Confinement by zero-point motion across flat valleys

(a) A particle in three dimensions has H = −∇² + V with V = 8x²y² + x²z²/2 + 8y²z² (ħ²/2m = 1). E₀ is its lowest energy. V vanishes along every axis. Show that the spectrum is discrete all the same, and enclose E₀.
(b) As in (a), with V = 8x²y² + 2x²z² + 8y²z².

Bounds are rounded outwards (lower ones down, upper ones up), and the constant 1.018 is rounded down. Percentage gaps come from the rounded numbers as printed.

(a) Split each term 2kx²y² of V into equal halves. One borrows a share s of y's kinetic energy, with −s∂²/∂y² + kx²y² ≥ √(sk)|x|, and the other borrows likewise from x. What is left separates, and −μ∂²/∂x² + g|x| ≥ 1.018(μg²)^(1/3) by the first zero of Ai′. That operator has a discrete spectrum, so H has too.

Let x lend 1/4, y lend 1/4 and z lend 1/4 to each term that contains it. Then
  x: μ = 1 − 2(1/4) = 1/2, g = √((1/4)·4) + √((1/4)·(1/4)) = 1 + 1/4 = 5/4, μg² = 25/32
  y: μ = 1 − 2(1/4) = 1/2, g = √((1/4)·4) + √((1/4)·4) = 1 + 1 = 2, μg² = 2
  z: μ = 1 − 2(1/4) = 1/2, g = √((1/4)·(1/4)) + √((1/4)·4) = 1/4 + 1 = 5/4, μg² = 25/32
so E₀ ≥ 1.018[(25/32)^(1/3) + 2^(1/3) + (25/32)^(1/3)] > 3.15.

Upper bound. Let ψ² be Gaussian with variances (α, β, δ) and mean 0, so that its kinetic energy is 1/(4α) + 1/(4β) + 1/(4δ). Here ⟨V⟩ = 8αβ + αδ/2 + 8βδ. With α = 2/5, β = 1/5 and δ = 2/5, E₀ ≤ (5/8 + 5/4 + 5/8) + (16/25 + 2/25 + 16/25) = 193/50 = 3.86.

So 3.15 ≤ E₀ ≤ 3.86, a gap of 18% of the upper bound.

(b) Let x lend 1/4, y lend 1/4 and z lend 1/4 to each term that contains it. Then
  x: μ = 1 − 2(1/4) = 1/2, g = √((1/4)·4) + √((1/4)·1) = 1 + 1/2 = 3/2, μg² = 9/8
  y: μ = 1 − 2(1/4) = 1/2, g = √((1/4)·4) + √((1/4)·4) = 1 + 1 = 2, μg² = 2
  z: μ = 1 − 2(1/4) = 1/2, g = √((1/4)·1) + √((1/4)·4) = 1/2 + 1 = 3/2, μg² = 9/8
so E₀ ≥ 1.018[(9/8)^(1/3) + 2^(1/3) + (9/8)^(1/3)] > 3.40.

Upper bound. Here ⟨V⟩ = 8αβ + 2αδ + 8βδ. With α = 1/3, β = 1/6 and δ = 1/3, E₀ ≤ (3/4 + 3/2 + 3/4) + (4/9 + 2/9 + 4/9) = 37/9 < 4.12.

So 3.40 ≤ E₀ ≤ 4.12, a gap of 17% of the upper bound.